A sum of squares for the XY model in a field on an infinite chain with second-neighbour bonds

Each site has a spin ½ with Pauli matrices X, Y, Z, and a string is a product of these. H is the sum of h over all shifts of the site numbers. Enclose the ground-state energy per site, e₀, for
  (a) h = −2X₁X₂ − 3X₁X₃ − 4Y₁Y₂ − Y₁Y₃ − X₁
  (b) h = −X₁X₂ − X₁X₃ − Y₁Y₂ − 2Y₁Y₃ − 5X₁

Bounds are rounded outwards (lower ones down, upper ones up). Unless stated otherwise, percentages come from the rounded numbers as printed.

(a) Giving each term its own lowest eigenvalue, e₀ ≥ −11. The aim is to write the energy as a constant plus squares A†A, whose means cannot be negative. H is unchanged by shifts. Average the ground state over them, and write ≃ between operators that then have equal means. In A†A, two strings with real coefficients leave a cross term only if they commute, and a relative factor i reverses that. Take
  A₁ = 3 − 8X₁X₂ + 2X₁ + 3iY₁Z₂X₃ + iX₁Y₂Z₃ + 2iX₁Z₂Y₄ − 4Z₁Z₂
    A₁†A₁ = 107 − 48X₁X₂ + 12X₁ − 24Z₁Z₂ − 32X₂ + 16Z₂Z₃ − 32Y₂Y₄ − 64Y₁Y₂ − 12Z₁Z₂X₃ − 24X₁X₃ + 16Y₁Y₄ ≃ 107 − 48X₁X₂ − 20X₁ − 8Z₁Z₂ − 32Y₁Y₃ − 64Y₁Y₂ − 12Z₁Z₂X₃ − 24X₁X₃ + 16Y₁Y₄
  A₂ = Y₃Y₄ + 3iZ₁Y₃ − iZ₂Y₃ − 2iY₁Z₂X₃ − 6iY₂X₃Z₄ + 8iZ₂X₃Y₄ + 4Z₂Z₃
    A₂†A₂ = 131 − 4Y₁Z₂Z₃Y₄ + 16Z₂Z₃ − 6Z₁Z₂ + 12X₁Z₂Z₃ + 24Z₁Z₂X₃ − 12X₂Z₃Z₄ − 8X₃ − 32Y₁Y₄ + 16Y₁Y₃ − 96X₂X₄ − 64Y₃Y₄ ≃ 131 − 4Y₁Z₂Z₃Y₄ + 10Z₁Z₂ + 24Z₁Z₂X₃ − 8X₁ − 32Y₁Y₄ + 16Y₁Y₃ − 96X₁X₃ − 64Y₁Y₂
Let W = 2A₁†A₁ + A₂†A₂, and compare it with the energy term by term:
operator | coefficient in W | in 48h
X₁X₂ | 2·(−48) = −96 | −96
X₁X₃ | 2·(−24) − 96 = −144 | −144
Y₁Y₂ | 2·(−64) − 64 = −192 | −192
Y₁Y₃ | 2·(−32) + 16 = −48 | −48
X₁ | 2·(−20) − 8 = −48 | −48
Z₁Z₂ | 2·(−8) + 10 = −6 | 0
Z₁Z₂X₃ | 2·(−12) + 24 = 0 | 0
Y₁Y₄ | 2·16 − 32 = 0 | 0
Y₁Z₂Z₃Y₄ | −4 | 0
1 | 2·107 + 131 = 345 | 0
So 48h ≃ W − 345 + 6Z₁Z₂ + 4Y₁Z₂Z₃Y₄. As ⟨W⟩ ≥ 0 and no string's mean exceeds 1 in size, e₀ ≥ (−345 − 6 − 4)/48 = −355/48 ≥ −7.3959.

For an upper bound, start from the state with X₁ = X₂ = 1, repeated every two sites. With c = cos θ and s = sin θ, U = exp(iθG/2) has U†PU = cP + i·sPG if P anticommutes with G. Apply U, with all its repeats, in turn for
  G = Y₂Z₃, c₁ = 40/41, s₁ = −9/41
  G = Z₁Y₂, c₂ = 40/41, s₂ = −9/41
Only products of the fixed strings have nonzero means in the starting state, so ⟨X₁X₂⟩ = c₁² = 1600/1681, ⟨X₁X₃⟩ = ⟨X₂X₄⟩ = c₁²c₂² = 2560000/2825761, ⟨Y₁Y₂⟩ = −c₁s₂ = 360/1681, ⟨Y₁Y₃⟩ = c₁s₁c₂s₂ = 129600/2825761, ⟨X₁⟩ = ⟨X₂⟩ = c₁c₂ = 1600/1681, ⟨X₂X₃⟩ = c₂² = 1600/1681, ⟨Y₂Y₃⟩ = −s₁c₂ = 360/1681, ⟨Y₂Y₄⟩ = 0. The terms of h and of its shift by 1 give e₀ ≤ [−2·(1600/1681) − 3·(2560000/2825761) − 4·(360/1681) − 129600/2825761 − 1600/1681 − 2·(1600/1681) − 3·(2560000/2825761) − 4·(360/1681) − 1600/1681]/2 ≤ −6.4528.

Hence −7.3959 ≤ e₀ ≤ −6.4528, a gap of 15% of the trial energy's depth below the spectrum's mean (at 0). A ring of 12 sites gives −6.615 (uncertified). Of the unrounded lower bound's slack in that ring, in shares rounded to add up, the squares in turn hold 35%, 42%, and the leftover terms 23%.

(b) Term by term, e₀ ≥ −10. Average as before. Take
  A₁ = 5Y₁Z₂ − 2Z₂Y₄ + 5iZ₁Z₂
    A₁†A₁ = 54 − 20Y₁Y₄ − 50X₁
  A₂ = 2Y₁ − 6Y₃ + Y₄ − 5iZ₃ − iX₂Z₃
    A₂†A₂ = 67 − 24Y₁Y₃ + 4Y₁Y₄ − 12Y₃Y₄ − 60X₃ − 12X₂X₃ + 10X₂ ≃ 67 − 24Y₁Y₃ + 4Y₁Y₄ − 12Y₁Y₂ − 50X₁ − 12X₁X₂
Let W = A₁†A₁ + 5A₂†A₂:
operator | in W | in 60h
X₁X₂ | 5·(−12) = −60 | −60
X₁X₃ | 0 | −60
Y₁Y₂ | 5·(−12) = −60 | −60
Y₁Y₃ | 5·(−24) = −120 | −120
X₁ | −50 + 5·(−50) = −300 | −300
Y₁Y₄ | −20 + 5·4 = 0 | 0
1 | 54 + 5·67 = 389 | 0
So 60h ≃ W − 389 − 60X₁X₃. Thus e₀ ≥ (−389 − 60)/60 = −449/60 ≥ −7.4834.

For an upper bound, take the state with X₁ = X₂ = 1, repeated every two sites. Only products of the fixed strings have nonzero means, so ⟨X₁X₂⟩ = ⟨X₁X₃⟩ = ⟨X₂X₃⟩ = ⟨X₂X₄⟩ = 1, ⟨Y₁Y₂⟩ = ⟨Y₁Y₃⟩ = ⟨Y₂Y₃⟩ = ⟨Y₂Y₄⟩ = 0. The terms of h and of its shift by 1 give e₀ ≤ [−1 − 1 − 5 − 1 − 1 − 5]/2 = −7.

Hence −7.4834 ≤ e₀ ≤ −7, a gap of 6.9% of the trial energy's depth below the spectrum's mean (at 0). A ring of 12 sites gives −7.174. The squares hold 25%, 65%, and the leftover terms 10%.